Bounds on the magnetization curve of the spin-1 Heisenberg antiferromagnet on the square-octagon lattice with the diameters of its octagons, J = (3/4, 1, 1/2)

Spins 1 sit on the infinite square-octagon lattice with the diameters of its octagons. Its 2D cell has four sites (A1 to A4), and A4(0,−1) is A4 shifted by (0,−1) cells. Each cell's ten bonds form three symmetry classes:
class 1, J₁ = 3/4: A1–A2, A1–A3, A2–A4, A3–A4 (making squares)
class 2, J₂ = 1: A1–A4(0,−1), A2–A3(1,0) (making dimers)
class 3, J₃ = 1/2: A1–A4(1,−1), A1–A4(−1,−1), A2–A3(1,1), A2–A3(1,−1) (diameters, making chains)
H = Σ J Sᵢ·Sⱼ − h Σ Sᶻᵢ counts each bond once, with ħ = 1. Bound the ground-state energy per site e at every h ≥ 0, and the field h* at which all spins become polarized.

Decimal bounds and ranges are rounded outwards (lower ends down, upper ends up). Gaps come from the rounded bounds.

Let c₁, c₂, c₃ be the mean of ⟨S·S⟩ over each class, and m that of ⟨Sᶻ⟩. Then e = (3/4)c₁ + (1/2)c₂ + (1/2)c₃ − hm. A piece with total spin T has Tᶻ ≤ T, so any rising line under its levels, plotted against T, is an operator inequality in Tᶻ. Averaged over the piece's symmetry copies, it holds for these means in any state. S₁, S₂, … are a piece's spins as listed, and a sum of spins shares its letter with its quantum number.

The bond A1–A2 has levels −2, −1, 1 at T = 0, 1, 2, so c₁ ≥ max[−2, 2m − 2, 4m − 3].
The bond A1–A4(0,−1) likewise gives c₂ ≥ max[−2, 2m − 2, 4m − 3].
The bond A1–A4(1,−1) likewise gives c₃ ≥ max[−2, 2m − 2, 4m − 3].
(a) On the four-arm star {A1, A2, A3, A4(0,−1), A4(1,−1)}, K = S₂+S₃+S₄+S₅ and T = S₁+K give S₁·K = (1/2)T(T+1) − (1/2)K(K+1) − 1. Its lowest level for each T is −2, −3, −4, −5, −1, 4 at T = 0, 1, 2, 3, 4, 5, and Tᶻ averages to 5m. So
  2c₁ + c₂ + c₃ ≥ max[−5, 20m − 17, 25m − 21].
(b) On the square {A1, A1(1,0), A4(0,−1), A4(1,−1)} (opposite corners first), K = S₁+S₂, L = S₃+S₄ and T = K+L give K·L = (1/2)T(T+1) − (1/2)L(L+1) − (1/2)K(K+1). Its lowest level for each T is −6, −5, −3, 0, 4 at T = 0, 1, 2, 3, 4, and Tᶻ averages to 4m. So
  2c₂ + 2c₃ ≥ max[−6, 4m − 6, 8m − 7, 12m − 9, 16m − 12].
(c) The square {A1, A4, A2, A3} (opposite corners first) has the levels of (b), and Tᶻ averages to 4m. So
  4c₁ ≥ max[−6, 4m − 6, 8m − 7, 12m − 9, 16m − 12].

Minimizing e under these, with c₁ ≤ 1, c₂ ≤ 1, c₃ ≤ 1 and |m| ≤ 1, gives a broken line:
h | optimal c₁, c₂, c₃ | optimal m | e ≥
0 to 1/4 | −1, −1, −2 | 0 | −9/4
1/4 to 7/2 | −5/4, −1, −3/2 | 1/4 | −35/16 − (1/4)h
7/2 to 21/4 | −3/4, −1/2, −1 | 1/2 | −21/16 − (1/2)h
21/4 to 7 | 0, 0, 0 | 3/4 | −(3/4)h
above 7 | 1, 1, 1 | 1 | 7/4 − h
As e is concave in h, and its slope is at least −1, only the corners need proof, each by a positive combination of the inequalities:
  h = 0: e = (3/8)(2c₁ + c₂ + c₃) + (1/8)(c₂ + c₃) ≥ −15/8 − 3/8 = −9/4
  h = 1/4: e = (3/8)(2c₁ + c₂ + c₃) + (1/8)(c₂ + c₃ − 2m) ≥ −15/8 − 3/8 = −9/4
  h = 7/2: e = (1/2)(c₂ + c₃ − 4m) + (3/4)(c₁ − 2m) ≥ −7/4 − 21/16 = −49/16
  h = 21/4: e = (1/2)(c₂ + c₃ − 6m) + (3/4)(c₁ − 3m) ≥ −9/4 − 27/16 = −63/16
  h = 7: e = (3/4)(c₁ − 4m) + (1/2)(c₂ − 4m) + (1/2)(c₃ − 4m) ≥ −9/4 − 3/2 − 3/2 = −21/4

Trial states give upper bounds. In the cone state the spins have azimuth 0° at A1, 180° at A2, 180° at A3, 0° at A4, advancing by 0° and 180° per cell along the axes, and one polar angle θ. So e ≤ −(5/4) sin²θ + (7/4) cos²θ − h cos θ, which is least at cos θ = (1/6)h, up to 1.
State 1 has all spins up: c₁ = 1, c₂ = 1, c₃ = 1 and m = 1, so e ≤ 7/4 − h.

The pieces are added one at a time below. Gaps are relative to 1.250, the size of the trial energy at h = 0. The last column is what the inequalities allow once e is at most the trial energy, before that is rounded.
h | e ≥ from bonds | with (a) | with (b) | with (c) | e ≤ | gap | m over its saturated value
0 | −3.500 | −2.375 | −2.250 | −2.250 | −1.250 (cone) | 80% | ≤ 0.52
1 | −3.500 | −2.563 | −2.469 | −2.438 | −1.333 (cone) | 88% | ≤ 0.62
2 | −3.500 | −2.938 | −2.782 | −2.688 | −1.583 (cone) | 88% | ≤ 0.73
3 | −3.500 | −3.313 | −3.094 | −2.938 | −2.000 (cone) | 75% | ≤ 0.82
4 | −3.750 | −3.750 | −3.500 | −3.313 | −2.583 (cone) | 58% | 0.08 to 0.89
5 | −4.250 | −4.250 | −4.000 | −3.813 | −3.333 (cone) | 38% | 0.22 to 0.96
6 | −4.750 | −4.750 | −4.500 | −4.500 | −4.250 (state 1) | 20% | 0.47 to 1.00

Above h = 7 the lower bound equals the polarized state's energy, so h* ≤ 7. The cone is lower than that state up to h = 6. Small tilts εu, with u = −1, 2, 2, −1 on A1, A2, A3, A4 and reversed with each step along the first axis, do better. As Σ(uᵢ − uⱼ)² is 36, 16 and 40 by class, they change a cell's energy by ε²/2 times hΣSᵢuᵢ² − ΣJSᵢSⱼ(uᵢ − uⱼ)² = 10h − 63, which is negative for h < 63/10. So 6.300 ≤ h* ≤ 7.000.